The hyperfine ground state of a manganese ion with 19 nuclei

A spin 5/2, S₁, has H = Σ A S₁·I (model values, MHz) with 2 × ¹⁴N (I = 1, A = 10), 12 × ¹⁹F (I = 1/2, A = 5), 4 × ¹⁹F (I = 1/2, A = 4) and 1 × ⁵⁵Mn (I = 5/2, A = −15). Bound the lowest energy E₀.

Bounds are rounded outwards (lower ones down, upper ones up), term by term in the sums for δ. Errors come from the printed bounds.

E₀ is at least the sum of the minima of H's parts, and for spins a ≤ b a dot product lies between −a(b+1) and ab. Nucleus by nucleus, E₀ ≥ −2×10×1×(5/2 + 1) − 12×5×(1/2)×(5/2 + 1) − 4×4×(1/2)×(5/2 + 1) − 15×(5/2)×(5/2) = −296.75.

Call the groups' total spins S₂ to S₅. A star of bonds has no sign problem, so by Perron–Frobenius the ground state has each at its largest size, K = 2×1 = 2 for S₂, 12×1/2 = 6 for S₃, 4×1/2 = 2 for S₄ and 5/2 for S₅. Lieb–Mattis gives its total spin, S = |2 + 6 + 2 − 5/2 − 5/2| = 5. The collinear state gives E₀ ≤ −(5/2)×(10×2 + 5×6 + 4×2 + 15×5/2) = −238.75, and group by group E₀ ≥ −10×2×(5/2 + 1) − 5×(5/2)×(6 + 1) − 4×2×(5/2 + 1) − 15×(5/2)×(5/2) = −279.25.

Slice the couplings into nested layers, each with one coupling to a sum of spins S(…):
  5 S₁·S₂ ≥ −5×2×(5/2 + 1) = −35
  S₁·S(2,3) ≥ −1×(5/2)×(8 + 1) = −22.5
  4 S₁·S(2,3,4) ≥ −4×(5/2)×(10 + 1) = −110
  −15 S₁·S₅ ≥ −15×(5/2)×(5/2) = −93.75
So E₀ ≥ −261.25.

The negative couplings give at least −93.75, and the positive ones can be treated better. Split S₁ into 5 spins 1/2, and minimize each alone. For spin 1/2 and A > 0 the ground state has every group up and the central spin down, mixed with single flip-flops. Its energy is −ΣAK/2 − δ, where the secular equation reads δ = Σ A²K/(2ΣAK + 2δ − A). Here 2ΣAK = 116 and A²K = 10²×2 = 200, 5²×6 = 150, 4²×2 = 32. The right side falls with δ, so upper and lower bounds alternate, starting from half the largest A:
  δ ≤ 5 gives δ ≥ 200/116 + 150/121 + 32/122 ≥ 1.724 + 1.239 + 0.262 = 3.225
  δ ≥ 3.225 gives δ ≤ 200/112.45 + 150/117.45 + 32/118.45 ≤ 1.779 + 1.278 + 0.271 = 3.328
  δ ≤ 3.328 gives δ ≥ 200/112.656 + 150/117.656 + 32/118.656 ≥ 1.7753 + 1.2749 + 0.2696 = 3.3198
  δ ≥ 3.3198 gives δ ≤ 200/112.6396 + 150/117.6396 + 32/118.6396 ≤ 1.7756 + 1.2751 + 0.2698 = 3.3205
So E₀ ≥ −93.75 − 5×(116/4 + 3.3205) = −255.3525.

From above, couple spins of sizes a and b to c (a ⊗ b → c), step by step. In a coupled state Sᵢ acts as gᵢS(X) (projection theorem), with g = 1 at first. Joining X to Y adds the energy G times the product S(X)·S(Y), where G = Σ A gᵢgⱼ over the bonds between them:
  Align S(1,5) to 5: g = 1/2, inner bonds −15×6.25 = −93.75.
  Align S(2,3,4) to 10: g = 1/5 for spin 2 and 3/5 for spin 6.
  S(1,5) with S(2,3,4), 5 ⊗ 10 → 5: product (30 − 30 − 110)/2 = −55, G = 10×(1/5)×(1/2) + 5×(1/2)×(3/5) + 4×(1/5)×(1/2) = 2.9, energy −159.5.
So E₀ ≤ −93.75 − 159.5 = −253.25, with S = 5.

Diagonalizing 610 states certifies −254.35 ≤ E₀ ≤ −254.34 MHz. Measured from the upper end, and relative to the 15.59 that it gains below the collinear state, the errors are 272% for nuclei, 160% for groups, 44% for layers, 6.5% for δ and 7.0% for the coupled state. At total Sᶻ = 5, ⟨Sᶻ⟩ ≈ −2.060 for S₁, 1.725 for S₂, 5.532 for S₃, 1.877 for S₄ and −2.074 for S₅.